Electrons at fillings 1/4, 3/8 and 4/7 of the n = 2 Landau level, near a stronger dielectric

Spin-polarized electrons on the infinite plane are confined to the n = 2 Landau level, with ν particles per flux quantum. Lengths are in magnetic lengths ℓ, and energies in e²/ℓ. A half-space with 9 times the host's permittivity begins at distance 1.5, which gives each unit charge an image −0.8. The pair potential is v(r) = 1/r − 0.8/√(r² + 9), with transform v̂(k) = 2π(1 − 0.8 exp(−3k))/k. The level's form factor is F = 1 − x + (1/8)x², with x = k². We bound ε, the least interaction energy per particle less the uniform mean field, in this projected model.

Bounds are rounded outwards: lower ones and their terms down, and upper ones (the trial states' energies) up. Gaps and percentages come from the printed numbers.

The guiding centres Rⱼ have a structure factor s = ⟨|Σⱼ exp(ik·Rⱼ)|²⟩/N ≥ 0, averaged over angles and without the mean density's peak. Write x = k² and [f] = ∫s f exp(−x/2) dx. A particle has on average aₘ = 2ν − 2(−1)ᵐ + [Lₘ] ≥ 0 partners of relative angular momentum m, with Laguerre's Lₘ(x). The statistics make aₘ = 0 for even m. Pairs of holes can't be negative in number either, so aₘ ≥ 8 − 4/ν for odd m. With U = (1 − x + (1/8)x²)² v̂/(4π), ε = ε₀ + [U]/2, where ε₀ = −½∫U exp(−x/2) dx = −0.30396, rounded down. Since s ≥ 0, any W ≤ U has [W] ≤ [U]. A certificate is a W whose moment the constraints bound from below. Interval arithmetic proves each inequality for all x > 0.

Those are the pair constraints. For three-fermion operators O, ⟨O†O + OO†⟩ ≥ 0 gives matrix conditions on the same unknowns. T2 is for a pair with odd m and a hole with angular momentum j about it, up to some m + j. Its diagonal is aₘ/4 + [ψ] ≥ 1, where ψ = 2(i!/(i + l)!) xˡ Lᵢ⁽ˡ⁾(x)² exp(−x/2), i = min(m, j) and l = |m − j|. T1 is for three particles, up to some total angular momentum, and starts with 3a₁ + a₃ ≥ 16 − 16/(3ν).

ν = 1/4. Use T2 for m = 3 and j = 2, with ψ = (2/3)x(3 − 3x + (1/2)x²)² exp(−x/2). The optimum with pair constraints alone violates it, with a₃/4 + [ψ] = 0.857.
W = 0.0851L₀ + 0.0399L₂ + 0.024675L₃ + 0.0679L₄ + 0.0112L₅ + 0.0235ψ = 0.228775 − 0.481425x + 0.633325x²/2 − 0.408275x³/6 + 0.1239x⁴/24 − 0.0112x⁵/120 + 0.0235ψ ≤ U

x | 0.5 | 1.2 | 2 | 4 | 6.8 | 10 | 15
U | 0.1804 | 0.0002 | 0.0874 | 0.2495 | 0.0001 | 1.937 | 25.76
W | 0.0752 | 0.0001 | 0.0793 | 0.2492 | −0.0008 | 1.885 | 25.72

So [W] = 0.33755 − 0.45755ν + 0.0188a₃ + 0.0112a₅ + 0.0235(a₃/4 + [ψ] − 1), and ε ≥ −0.30396 + 0.11158 = −0.19238.

ν = 3/8. Use T2 for m = 1 and j = 1, with ψ = 2(1 − x)² exp(−x/2). The optimum with pair constraints alone violates it, with a₁/4 + [ψ] = 0.821.
W = 0.0535L₀ + 0.01445L₁ + 0.0322L₂ + 0.0543L₄ + 0.0075L₅ + 0.0578ψ = 0.16195 − 0.33355x + 0.433x²/2 − 0.2922x³/6 + 0.0918x⁴/24 − 0.0075x⁵/120 + 0.0578ψ ≤ U

x | 0.5 | 1.3 | 2 | 4 | 5.8 | 10 | 14.5
U | 0.1804 | 0.0034 | 0.0874 | 0.2495 | 0.0735 | 1.937 | 21.45
W | 0.0660 | 0.0033 | 0.0730 | 0.2310 | 0.0734 | 1.840 | 21.42

So [W] = 0.2939 − 0.3239ν + 0.0075a₅ + 0.0578(a₁/4 + [ψ] − 1), and ε ≥ −0.30396 + 0.08621 = −0.21775.

ν = 4/7. Use T2 for m = 1 and j = 1, with ψ = 2(1 − x)² exp(−x/2). The optimum with pair constraints alone violates it, with a₁/4 + [ψ] = 0.816.
W = 0.0533L₀ + 0.01425L₁ + 0.0321L₂ + 0.0542L₄ + 0.0072L₅ + 0.057ψ = 0.16105 − 0.33125x + 0.4293x²/2 − 0.2888x³/6 + 0.0902x⁴/24 − 0.0072x⁵/120 + 0.057ψ ≤ U

x | 0.5 | 1.3 | 2 | 4 | 5.8 | 10 | 14.9
U | 0.1804 | 0.0034 | 0.0874 | 0.2495 | 0.0735 | 1.937 | 24.85
W | 0.0655 | 0.0033 | 0.0722 | 0.2295 | 0.0731 | 1.826 | 24.85

So [W] ≥ 0.11644 + 0.0072(a₅ − 1) + 0.057(a₁/4 + [ψ] − 1), and ε ≥ −0.30396 + 0.05822 = −0.24574.

Upper bounds come from Hartree–Fock states. Uniform occupation gives νε₀, and each density wave adds its direct energy less its exchange.

State | ν = 1/4 | ν = 3/8 | ν = 4/7
uniform occupation | −0.0759 | −0.1139 | −0.1736
stripes | −0.1573 (period 6) | −0.1891 (period 6.1) | −0.2263 (period 6.2)
triangular Wigner crystal | −0.1565 | −0.1682 | −0.2102 (of holes)
triangular crystal of 2-particle bubbles | −0.1698 | −0.1906 | −0.2228 (of holes)
triangular crystal of 3-particle bubbles | −0.1423 | −0.1918 | −0.2274 (of holes)
triangular crystal of 4-particle bubbles | −0.1038 | −0.1774 | −0.2219 (of holes)

Optimized lower bounds follow, first from the pair constraints up to a given m, and last with one group of them left out.

Constraints | ν = 1/4 | ν = 3/8 | ν = 4/7 | Time
s ≥ 0 alone | −0.3040 | −0.3040 | −0.3040 | –
m ≤ 1 | −0.3040 | −0.3040 | −0.3040 | 0.3 s
m ≤ 3 | −0.3040 | −0.3040 | −0.3040 | 0.3 s
m ≤ 5 | −0.1969 | −0.2229 | −0.2501 | 0.1 s
m ≤ 7 | −0.1909 | −0.2218 | −0.2501 | 0.2 s
m ≤ 11 | −0.1909 | −0.2212 | −0.2498 | 0.2 s
m ≤ 15 | −0.1907 | −0.2211 | −0.2497 | 0.3 s
m ≤ 19 | −0.1906 | −0.2211 | −0.2497 | 0.2 s
pairs and T1 to 15 | −0.1906 | −0.2186 | −0.2433 | 0.3 s
pairs and T2 to 4 | −0.1906 | −0.2158 | −0.2447 | 0.2 s
pairs and T2 to 10 | −0.1886 | −0.2131 | −0.2421 | 0.7 s
pairs and T1 to 15 and T2 to 16 | −0.1879 | −0.2100 | −0.2396 | 1.0 s
m ≤ 19 without the statistics' zeros | −0.1907 | −0.2215 | −0.2499 | –
m ≤ 19 without aₘ ≥ 0 | −0.2110 | −0.2265 | −0.2497 | –
m ≤ 19 without hole pairs | – | – | −0.2509 | –

With gaps relative to the best trial state's gain over uniform occupation:
At ν = 1/4, −0.1879 ≤ ε ≤ −0.1698 (19%); T1 and T2 close 13% of the gap that pairs leave.
At ν = 3/8, −0.2100 ≤ ε ≤ −0.1918 (23%); T1 and T2 close 38% of the gap that pairs leave.
At ν = 4/7, −0.2396 ≤ ε ≤ −0.2274 (23%); T1 and T2 close 45% of the gap that pairs leave.

The first amplitudes at the relaxations' optima are uncertified, and 0 means under 0.0005.

m | 1 | 3 | 5 | 7
pseudopotential Vₘ | 0.184 | 0.158 | 0.118 | 0.0760
ν = 1/4: aₘ with pair constraints | 0.57 | 0 | 0 | 0
with T1 and T2 | 0.60 | 0 | 0 | 1.18
in the best trial state | 1.00 | 0.05 | 0.28 | 0.75
ν = 3/8: aₘ with pair constraints | 1.53 | 0 | 0 | 3.16
with T1 and T2 | 1.37 | 0.45 | 0.38 | 2.68
in the best trial state | 1.52 | 0.75 | 0.79 | 1.30
ν = 4/7: aₘ with pair constraints | 2.42 | 1.11 | 1.00 | 4.76
with T1 and T2 | 2.20 | 1.56 | 1.52 | 3.09
in the best trial state | 2.18 | 1.78 | 1.92 | 2.28